Stark shift of (E)-acetaldoxime at 200 kV/cm

Treat (E)-acetaldoxime (SMILES C/C=N/O), with the dihedral C–N–O–H near 180°, as a rigid rotor with principal axes a, b and c, ignoring nuclear spin and any torsion or inversion (whose tunnelling can average away a component of a real dipole). Its calculated dipole (B3LYP/def2-SVPD) is 0.75 D along the a axis and 0.16 D along the b axis. With no angular momentum about the field, a state is a function of the field's direction n = (x, y, z) in the frame (a, b, c). In GHz, with its rounded rotational constants, a coupling of 0.5034 per D·kV/cm and L = −i n×∇ on the unit sphere,

H = 46.5 L_x² + 4.23 L_y² + 3.97 L_z² − 75.5x − 16.1y.

Bound its lowest eigenvalue E, and how well 200 kV/cm orients the dipole. All claims are about this model, not about experiment.

Bounds, including derived ones and any figure marked "at least", are rounded outwards (lower ones down, upper ones up), and the field term's minimum is rounded down. Gaps and percentages come from the printed bounds.

The field term alone gives E ≥ −77.1976. To use the kinetic energy, take Barta's bound E ≥ min Hψ/ψ with ψ = exp(k·n). The linear part of this local energy is (8.2k_x − 75.5)x + (50.47k_y − 16.1)y, when k_z = 0, and the rest is −46.5(n×k)_x² − 4.23(n×k)_y² − 3.97(n×k)_z². Cancelling the linear part, with k ≈ (9.21, 0.319, 0), proves E ≥ −364, worse than before. The better choice k = (2.66, 0.22, 0) has

Hψ/ψ ≈ −53.688x − 4.997y − 0.192x² + 4.646xy − 28.09y² − 32.18z².

Add 32.19(x² + y² + z² − 1), which is zero, and complete the squares:

32(x + 0.07261y − 0.8389)² + 3.931(y − 0.1397)² + 0.009612z² − 54.787.

Done in exact fractions, this gives E ≥ −54.79.

From above, k = (3, 0.24, 0) has |⟨n⟩| = coth 2|k| − 1/(2|k|) = 0.8338759, with |k| = 3.009585, and energy (0.8338759/3.009585)(4.1·3² + 25.235·0.24² − 75.5·3 − 16.1·0.24). Hence E ≤ −53.200.

For a convergent ladder, keep the spherical harmonics up to J, and within the rest replace the field term by its minimum, about −77.1976. That lowers H and leaves only shell J + 1 coupled; higher shells lie above 3.97(J + 2)(J + 3) − 77.1976. At J = 0 the coupled levels solve E = −75.5²/[3(−69.00 − E)] − 16.1²/[3(−26.73 − E)], the rest of shell 1 lies at −26.47, and the bound is the least of all these.

J | lower | Ritz (upper) | gap/|E| | time
0 | −91 | 0 | 171% | 7 ms
1 | −78 | −40 | 71% | 6 ms
2 | −61 | −50 | 21% | 5 ms
3 | −53.76 | −52.92 | 1.6% | 7 ms
4 | −53.271 | −53.230 | 0.077% | 8 ms
5 | −53.2537 | −53.2523 | 0.0026% | 9 ms
6 | −53.253225 | −53.253197 | 5.3×10⁻⁵% | 10 ms
7 | −53.253219 | −53.253217 | 3.8×10⁻⁶% | 10 ms

So the exponentials miss E by 2.9% from below and 0.10% from above, and the ladder passes them at J = 3 and J = 4. Second-order perturbation theory, −(75.5²/8.2 + 16.1²/50.47)/3 = −233, is too low by at least 170. Harmonic libration about the field, with quanta 24.76 and 30.61, gives half their sum less 77.1976, or −49.51, too high by at least 3.7. Taken alone, the dipole along a gives [−52.718, −52.717] and the dipole along b gives [−1.6871, −1.6870]; their sum is too low by at least 1.1.

E is concave in the field, and its slope against the relative field is −√(75.5² + 16.1²)⟨cos⟩, for the angle between dipole and field. At 198 and 202 kV/cm it is at least −52.61569 and −53.89141, against at most −53.25321 midway. So (−52.61569 + 53.25321)/0.01 ≤ √(75.5² + 16.1²)⟨cos⟩ ≤ (−53.25321 + 53.89141)/0.01, and for (E)-acetaldoxime ⟨cos⟩ lies in [0.82582, 0.82672]. The last Ritz state has ⟨n⟩ = (0.831, 0.067, 0), uncertified, for a dipole along (0.978, 0.209, 0). The next eigenvalue of this H, 8.2 above E without a field, lies in [−9.479433, −9.479384] by the last row's matrices, which is 43.7737 to 43.7739 above it.

Gaps and ratios use the printed bounds unless stated. Intermediate decimals and uncertified values are each rounded from full precision. The comparisons with E use the table's best bounds, which are tighter than the worked exponentials'.